Building the Kantorovich potential of three electrons on 10 sites of a simple cubic lattice

A finite lattice model has three electrons, at most two per site. The sites are A (0,0,0), B (0,1,0), C (0,2,0), D (0,0,1), E (1,0,1), F (0,1,1), G (0,0,2), H (1,0,2), J (0,1,2), K (1,1,2). The screened pair energy 120 exp(−r/5)/r is rounded to w = 98, 64, 49, 40, 34, 30, 24, 22 at squared distances r² = 1, 2, 3, 4, 5, 6, 8, 9. A pair on one site has w = 200. The mean occupations are ρ = A 0.1, B 0.1, C 0.1, D 0.2, E 1, F 0.1, G 0.2, H 0.9, J 0.1, K 0.2. A plan is a mixture of configurations (lists of occupied sites) with these means, and V is the least mean repulsion of any plan. No quantum state with these occupations has less.

The pair energies are
    A   B   C   D   E   F   G   H   J   K
A 200  98  40  98  64  64  40  34  34  30
B     200  98  64  49  98  34  30  40  34
C         200  34  30  64  24  22  34  30
D             200  98  98  98  64  64  49
E                 200  64  64  98  49  64
F                     200  64  49  98  64
G                         200  98  98  64
H                             200  64  98
J                                 200  98
K                                     200

Given any potential u on the sites, call a configuration's repulsion minus its sum of u its net energy. If c is the lowest of the 210 net energies, averaging gives V ≥ c + Σ u_i ρ_i. Start from the potential of ρ less the one unit of charge nearest the site (its own first), rounded: u = A 84, B 74, C 52, D 142, E 159, F 115, G 132, H 160, J 105, K 122. The lowest is CDH, with c = 120 − 52 − 142 − 160 = −234, so V ≥ −234 + 425.2 = 191.2.

If every lowest configuration has at most k electrons in a set S, but ρ(S) > k, raising u on S by δ gains δ(ρ(S) − k), until a fuller configuration ties. Each step scans many sets for an S with a large gain. It lists the configurations that are lowest, then one that ties with them soonest and its present net energy.
1. S = AEHK has ρ = 2.2 but gets 1 from CDH. EFH has 2 there, at 211 − 159 − 115 − 160 = −223, so δ = 11. Now u = (95, 74, 52, 142, 170, 115, 132, 171, 105, 133), c = −245, V ≥ 204.4.
2. S = DEGH has ρ = 2.3 but gets 2 from CDH, EFH. DEH has 3 there, at 260 − 142 − 170 − 171 = −223, so δ = 22. Now u = (95, 74, 52, 164, 192, 115, 154, 193, 105, 133), c = −289, V ≥ 211.
3. S = EHK has ρ = 2.1 but gets at most 2 from CDH, DEH, EFH. EHK has 3 there, at 260 − 192 − 193 − 133 = −258, so δ = 31. Now u = (95, 74, 52, 164, 223, 115, 154, 224, 105, 164), c = −351, V ≥ 214.1.
4. S = BGHJ has ρ = 1.3 but gets 1 from DEH, EFH, EHK. BEH has 2 there, at 177 − 74 − 223 − 224 = −344, so δ = 7. Now u = (95, 81, 52, 164, 223, 115, 161, 231, 112, 164), c = −358, V ≥ 216.2.
5. S = ACGJ has ρ = 0.5 but gets none from BEH, DEH, EFH, EHK. CEH has 1 there, at 150 − 52 − 223 − 231 = −356, so δ = 2. Now u = (97, 81, 54, 164, 223, 115, 163, 231, 114, 164), c = −358, V ≥ 217.2.
6. S = A has ρ = 0.1 but gets none from BEH, CEH, DEH, EFH, EGK, EHK. AEH has 1 there, at 196 − 97 − 223 − 231 = −355, so δ = 3. Now u = (100, 81, 54, 164, 223, 115, 163, 231, 114, 164), c = −358, V ≥ 217.5.
7. S = GHJ has ρ = 1.2 but gets 1 from AEH, BEH, CEH, DEH, EFH, EGK, EHK. EGH has 2 there, at 260 − 223 − 163 − 231 = −357, so δ = 1. Now u = (100, 81, 54, 164, 223, 115, 164, 232, 115, 164), c = −359, V ≥ 217.7.

The lowest configurations can now be mixed into ρ, and such a plan attains the bound:
probability | configuration | repulsion | sum of u
0.2 | DEH | 98 + 64 + 98 = 260 | 619
0.1 | AEH | 64 + 34 + 98 = 196 | 555
0.1 | BEH | 49 + 30 + 98 = 177 | 536
0.1 | CEH | 30 + 22 + 98 = 150 | 509
0.1 | EFH | 64 + 98 + 49 = 211 | 570
0.1 | EGH | 64 + 98 + 98 = 260 | 619
0.1 | EGK | 64 + 64 + 64 = 192 | 551
0.1 | EHJ | 98 + 49 + 64 = 211 | 570
0.1 | EHK | 98 + 64 + 98 = 260 | 619
Hence V = 0.2·260 + 0.1·196 + 0.1·177 + 0.1·150 + 0.1·211 + 0.1·260 + 0.1·192 + 0.1·211 + 0.1·260 = 217.7, which is 236.61 below the mean field, ½Σ_ij w_ij ρ_i ρ_j = 454.31. Relative to that 236.61, the gap was 11% initially, 2.8% after step 2, 0.63% after step 4 and 0.085% after step 6.

A state with this density exceeds V by its mean net energy above c. The next configurations are DHK (10 above), DEK (19 above), AHK (25 above), CDH (29 above), AEK (30 above) and AGH (35 above). So any state with this density, quantum or classical, whose repulsion is at most 218.7 has at least 90% of its probability on the nine lowest ones.